Envelope bounds from Coulomb and oscillator tangents

(a) A particle in four dimensions has H = −∇² + V with V = −4/r − 4/√(r² + 1) (ħ²/2m = 1). E(n, ℓ) is the level with n radial nodes and angular momentum ℓ. Enclose E(0, 4), E(1, 0) and E(1, 5).
(b) As in (a), with V = −4/r − 4/√(r² + 16).

Bounds are rounded outwards (lower ones down, upper ones up). Percentage gaps come from the rounded numbers as printed.

(a) Here V′ = 4/r² + 4r/(r² + 1)^(3/2), and
  (r²V′)′ = 12r²/(r² + 1)^(5/2) ≥ 0
  (V′/r)′ = −12r/(r² + 1)^(5/2) − 12/r⁴ ≤ 0
So V is convex in −1/r and concave in r². It lies above each tangent A − Z/r, with levels A − Z²/(2n + 2ℓ + 3)², and below each tangent B + ω²r², with levels B + ω(4n + 2ℓ + 4).

E(0, 4). The best Coulomb contact solves r³V′ = 121/2, near r = 7.66. At r = 8, Z = r²V′ = 4 + 2048√65/4225 and A = V + rV′ = −4√65/4225, so E ≥ −4√65/4225 − (4/11 + 2048√65/46475)² > −0.525. For the oscillator r³V′ = 72 near 9.08. At r = 9, ω² = V′/(2r) = 2/729 + √82/3362 and B = V − rV′/2 = −2/3 − 245√82/3362, so E ≤ −2/3 − 245√82/3362 + 12√(2/729 + √82/3362) < −0.441.

E(1, 0). The best Coulomb contact solves r³V′ = 25/2, near r = 1.86. At r = 2, Z = r²V′ = 4 + 32√5/25 and A = V + rV′ = −4√5/25, so E ≥ −4√5/25 − (4/5 + 32√5/125)² > −2.242. For the oscillator r³V′ = 32 near 4.17. At r = 4, ω² = V′/(2r) = 1/32 + 2√17/289 and B = V − rV′/2 = −3/2 − 100√17/289, so E ≤ −3/2 − 100√17/289 + 8√(1/32 + 2√17/289) < −0.970.

E(1, 5). The best Coulomb contact solves r³V′ = 225/2, near r = 14.1. At r = 14, Z = r²V′ = 4 + 10976√197/38809 and A = V + rV′ = −4√197/38809, so E ≥ −4√197/38809 − (4/15 + 10976√197/582135)² > −0.284. For the oscillator r³V′ = 162 near 20.3. At r = 20, ω² = V′/(2r) = 1/4000 + 2√401/160801 and B = V − rV′/2 = −3/10 − 2404√401/160801, so E ≤ −3/10 − 2404√401/160801 + 18√(1/4000 + 2√401/160801) < −0.197.

The bounds, and their gap as a share of the state's kinetic energy, are
level | lower | upper | numerical (uncertified) | kinetic energy (uncertified) | gap
E(0, 4) | −0.525 | −0.441 | −0.5230 | 0.512 | 16%
E(1, 0) | −2.242 | −0.970 | −1.9344 | 1.54 | 83%
E(1, 5) | −0.284 | −0.197 | −0.2831 | 0.280 | 31%

(b) Here V′ = 4/r² + 4r/(r² + 16)^(3/2), and
  (r²V′)′ = 192r²/(r² + 16)^(5/2) ≥ 0
  (V′/r)′ = −12r/(r² + 16)^(5/2) − 12/r⁴ ≤ 0
So V is convex in −1/r and concave in r².

E(0, 4). The best Coulomb contact solves r³V′ = 121/2, near r = 8.65. At r = 9, Z = r²V′ = 4 + 2916√97/9409 and A = V + rV′ = −64√97/9409, so E ≥ −64√97/9409 − (4/11 + 2916√97/103499)² > −0.479. For the oscillator r³V′ = 72 near 10.0. At r = 10, ω² = V′/(2r) = 1/500 + √29/3364 and B = V − rV′/2 = −3/5 − 83√29/841, so E ≤ −3/5 − 83√29/841 + 12√(1/500 + √29/3364) < −0.411.

E(1, 0). The best Coulomb contact solves r³V′ = 25/2, near r = 2.67. At r = 3, Z = r²V′ = 608/125 and A = V + rV′ = −64/125, so E ≥ −64/125 − (608/625)² > −1.459. For the oscillator r³V′ = 32 near 5.30. At r = 5, ω² = V′/(2r) = 2/125 + 2√41/1681 and B = V − rV′/2 = −6/5 − 214√41/1681, so E ≤ −6/5 − 214√41/1681 + 8√(2/125 + 2√41/1681) < −0.785.

E(1, 5). The best Coulomb contact solves r³V′ = 225/2, near r = 14.8. At r = 15, Z = r²V′ = 4 + 13500√241/58081 and A = V + rV′ = −64√241/58081, so E ≥ −64√241/58081 − (4/15 + 900√241/58081)² > −0.275. For the oscillator r³V′ = 162 near 20.8. At r = 21, ω² = V′/(2r) = 2/9261 + 2√457/208849 and B = V − rV′/2 = −2/7 − 2710√457/208849, so E ≤ −2/7 − 2710√457/208849 + 18√(2/9261 + 2√457/208849) < −0.193.

The bounds, and their gap as a share of the state's kinetic energy, are
level | lower | upper | numerical (uncertified) | kinetic energy (uncertified) | gap
E(0, 4) | −0.479 | −0.411 | −0.4697 | 0.391 | 17%
E(1, 0) | −1.459 | −0.785 | −1.3467 | 0.923 | 73%
E(1, 5) | −0.275 | −0.193 | −0.2681 | 0.243 | 34%